Weighted clusters for the spin-1/2 Heisenberg model in a field on the anisotropic triangular lattice, J = (1, 0.5), h = 1.5

Spins 1/2 sit on the infinite anisotropic triangular lattice. Its 2D cell has one site (A), and A(0,1) is A shifted by (0,1) cells. Each cell's three bonds form two symmetry classes:
class 1, J₁ = 1: A–A(0,1), A–A(1,−1) (making a connected net)
class 2, J₂ = 0.5: A–A(1,0) (making chains)
H = Σ J Sᵢ·Sⱼ − h Σ Sᶻᵢ counts each bond once, with h = 1.5 and ħ = 1. Bound the ground-state energy per site, e.

Bounds are rounded outwards (lower ones down, upper ones up), and a tiny safety margin can shift even round values. Unless stated otherwise, gaps and percentages come from the printed numbers.

Let c₁, c₂ be the means of ⟨S·S⟩ over each class and m that of ⟨Sᶻ⟩ over the sites. Then e = 2c₁ + 0.5 c₂ − 1.5 m. Let each bond take the field 0.3 |J| from each end. One bond splits by its total Sᶻ, with levels −0.75, 0.25, −0.05, 0.55 in class 1; −0.375, 0.125, −0.025, 0.275 in class 2. Term by term, e ≥ −2 × 0.75 − 0.375 = −1.8750.

Any state bounds e from above. These repeat a unit along the given cell vectors, perhaps with commuting or disjoint gates on top, so that interval arithmetic can evaluate them on the infinite lattice.
optimized unit | repeated by | e ≤
two unentangled spins | (1,0) (1,−2) | −0.5156
two spins with 6 commuting gates exp(−iθSᶻSᶻ), one a bond, in local axes | (1,0) (1,−2) | −0.6326
one 16-site cluster | (4,−4) (2,2) | −0.6303
one 16-site cluster joined by three 4-site gates | (4,−4) (2,2) | −0.6598

For Anderson's cluster bound, spread one cell's total couplings, 2 for c₁, 0.5 for c₂ and −1.5 for m, over the matching terms in a cluster, to make an operator W. Averaged over its symmetry copies, ⟨W⟩ = e in the ground state, so e ≥ λ for its lowest eigenvalue λ. The weights can be tuned, and other terms added with weights that cancel over equivalent places, since neither changes that average. These are six of 48 clusters tried with tuned weights, each the best trade-off of bound and simplicity in its size range, except V, picked as a weaker contrast:
I, A with four of its six neighbours: A, A(0,1), A(0,−1), A(1,−1), A(−1,1)
II, A with five of its six neighbours and one further site: A, A(−1,1), A(0,1), A(−1,0), A(0,−1), A(1,−1), A(−1,2)
III, A with its six neighbours and two further sites: A, A(1,0), A(−1,0), A(0,1), A(0,−1), A(1,−1), A(−1,1), A(1,−2), A(−1,2)
IV, a class-2 bond with six of its eight neighbours and four further sites: A, A(1,0), A(0,1), A(1,−1), A(0,−1), A(1,1), A(−1,1), A(2,−1), A(0,2), A(1,−2), A(−1,2), A(2,−2)
V, a class-2 bond with its eight neighbours and two further sites: A, A(1,0), A(0,1), A(1,−1), A(−1,0), A(2,0), A(−2,0), A(3,0), A(0,−1), A(1,1), A(−1,1), A(2,−1)
VI, a class-2 bond with six of its eight neighbours and six further sites: A, A(1,0), A(0,1), A(1,−1), A(0,2), A(1,−2), A(−1,2), A(2,−2), A(−1,3), A(2,−3), A(0,−1), A(1,1), A(−1,1), A(2,−1)

The table has certified lower bounds on e, with the number of free weights in brackets. The gap is from a row's best bound to the best trial state's energy, relative to that energy's magnitude, 0.6598.
cluster | sites | bonds by class | equal weights | tuned weights | added pair terms | added three-site terms | gap | seconds
I | 5 | 4+2 | −1.0751 | −0.7705 (1) | none free | none free | 17% | 0.2
II | 7 | 8+3 | −0.8504 | −0.7356 (15) | −0.7313 (45) | −0.7177 (146) | 8.8% | 2
III | 9 | 12+4 | −0.7813 | −0.7254 (6) | −0.7211 (16) | −0.7133 (54) | 8.1% | 3
IV | 12 | 16+7 | −0.7716 | −0.7021 (8) | −0.6926 (28) | −0.6882 (139) | 4.3% | 40
V | 12 | 12+9 | −0.9989 | −0.7337 (9) | −0.7258 (33) | −0.7130 (158)* | 8.1% | 48
VI | 14 | 20+7 | −0.7698 | −0.6980 (10) | −0.6903 (42) | not run | 4.6% | 19
A * marks a search that stopped early. On IV, tuned weights close 62% of the gap from −0.7716, added pair terms 8.5% and added three-site terms 3.9%.

Number the sites of IV from 1 to 12. Each row's terms share its weight evenly.
for | terms | equal weight | mean in a ground state of that W | tuned weight
c₁ | 1–3, 1–4, 2–3, 2–4 | 0.5 | −0.256 | 1.04
c₁ | 1–5, 1–7, 2–6, 2–8 | 0.5 | −0.361 | 0.44
c₁ | 3–9, 3–11, 4–10, 4–12 | 0.5 | −0.327 | 0.46
c₁ | 5–10, 6–9, 7–11, 8–12 | 0.5 | −0.482 | 0.06
c₂ | 1–2 | 1/14 | 0.085 | 0.12
c₂ | 3–6, 3–7, 4–5, 4–8 | 2/7 | 0.171 | 0.28
c₂ | 9–11, 10–12 | 1/7 | 0.078 | 0.1
m | 1, 2 | −0.25 | 0.057 | −0.59
m | 3, 4 | −0.25 | 0.069 | −0.59
m | 5, 6, 7, 8 | −0.5 | 0.094 | −0.17
m | 9, 10, 11, 12 | −0.5 | 0.093 | −0.15
Equal weights let c₁ be −0.482 on 5–10 but −0.256 on the equivalent 1–3. Tuning gives these two terms the weights 0.015 and 0.26, and both means become −0.296 in a mixture of the tuned W's lowest states. For total Sᶻ = −1, 0, 1, 2, 3, W's lowest levels are −0.6687, −0.6918, −0.7021, −0.7020, −0.6929, and no other sector goes below the least of them. With these rounded weights, interval Cholesky factorization proves W ≥ −0.7021, so e ≥ −0.7021.

That optimum still tells apart operators that the lattice makes equivalent. Added terms equalize the sets (a), (b) and (c) in turn, each the best of up to four tried, using five of the 20 further free weights.
set | added terms | mean just before its turn | weight
(a) | SˣSˣ + SʸSʸ on 1–10, 1–11, 2–9, 2–12 | 0.170 | 0
(a) | SˣSˣ + SʸSʸ on 3–4 | 0.153 | −0.058
(a) | SˣSˣ + SʸSʸ on 5–7, 6–8 | 0.243 | 0.058
(b) | SˣSˣ + SʸSʸ on 1–2 | 0.138 | −0.038
(b) | SˣSˣ + SʸSʸ on 3–6, 3–7, 4–5, 4–8 | 0.136 | −0.05
(b) | SˣSˣ + SʸSʸ on 9–11, 10–12 | 0.194 | 0.088
(c) | Sᶻ₃Sᶻ₁₀, Sᶻ₃Sᶻ₁₂, Sᶻ₄Sᶻ₉, Sᶻ₄Sᶻ₁₁ | 0.009 | 0.045
(c) | Sᶻ₆Sᶻ₁₂, Sᶻ₇Sᶻ₁₀, Sᶻ₈Sᶻ₉, Sᶻ₅Sᶻ₁₁ | −0.039 | −0.045
The eleven earlier weights are now 0.966, 0.476, 0.504, 0.054, 0.143, 0.314, 0.043, −0.562, −0.594, −0.178, −0.166. With this rounding, W ≥ −0.6956, so e ≥ −0.6956, a gain of 0.0065. With unrounded weights, the three steps bring 42%, 42% and 16% of the gain. The table's −0.6926 comes from a separate certificate, with all 28 free weights tuned to seven decimals.

The best lower bound is the table's entry for IV with added three-site terms, whose certificate isn't printed. So −0.6882 ≤ e ≤ −0.6598, which is 0.1442 to 0.1726 below the unentangled state's −0.5156. Diagonalizing 16 sites with periods (4,−4) (2,2) gives an uncertified −0.6771.
uncertified mean | optimum of cluster IV | best trial state | difference × coefficient in e
c₁ | −0.2896 | −0.2783 | 0.0226
c₂ | 0.1783 | 0.1926 | 0.0072
m | 0.1321 | 0.1330 | −0.0014
The last column adds up to 0.0284, which is cluster IV's gap.

Retuning cluster IV, without added terms, at other values of h gives these bounds, beside its uncertified means:
h | e ≥ | c₁ | c₂ | m
0 | −0.6122 | −0.35 | 0.19 | 0.00
0.5 | −0.6201 | −0.35 | 0.18 | 0.04
1 | −0.6503 | −0.33 | 0.18 | 0.09
2 | −0.7785 | −0.26 | 0.18 | 0.18
2.5 | −0.8833 | −0.18 | 0.17 | 0.24
3.5 | −1.1769 | −0.004 | 0.20 | 0.36
Used as a trial state at another h, the original ground state has energy e + (−m)(h − 1.5), which can't be below that row's bound. Since e ≤ −0.6598, h = 2.5 gives m ≤ (−0.8833 + 0.6598)/(−1) ≤ 0.224 and h = 0.5 gives m ≥ (−0.6201 + 0.6598)/1 ≥ 0.039.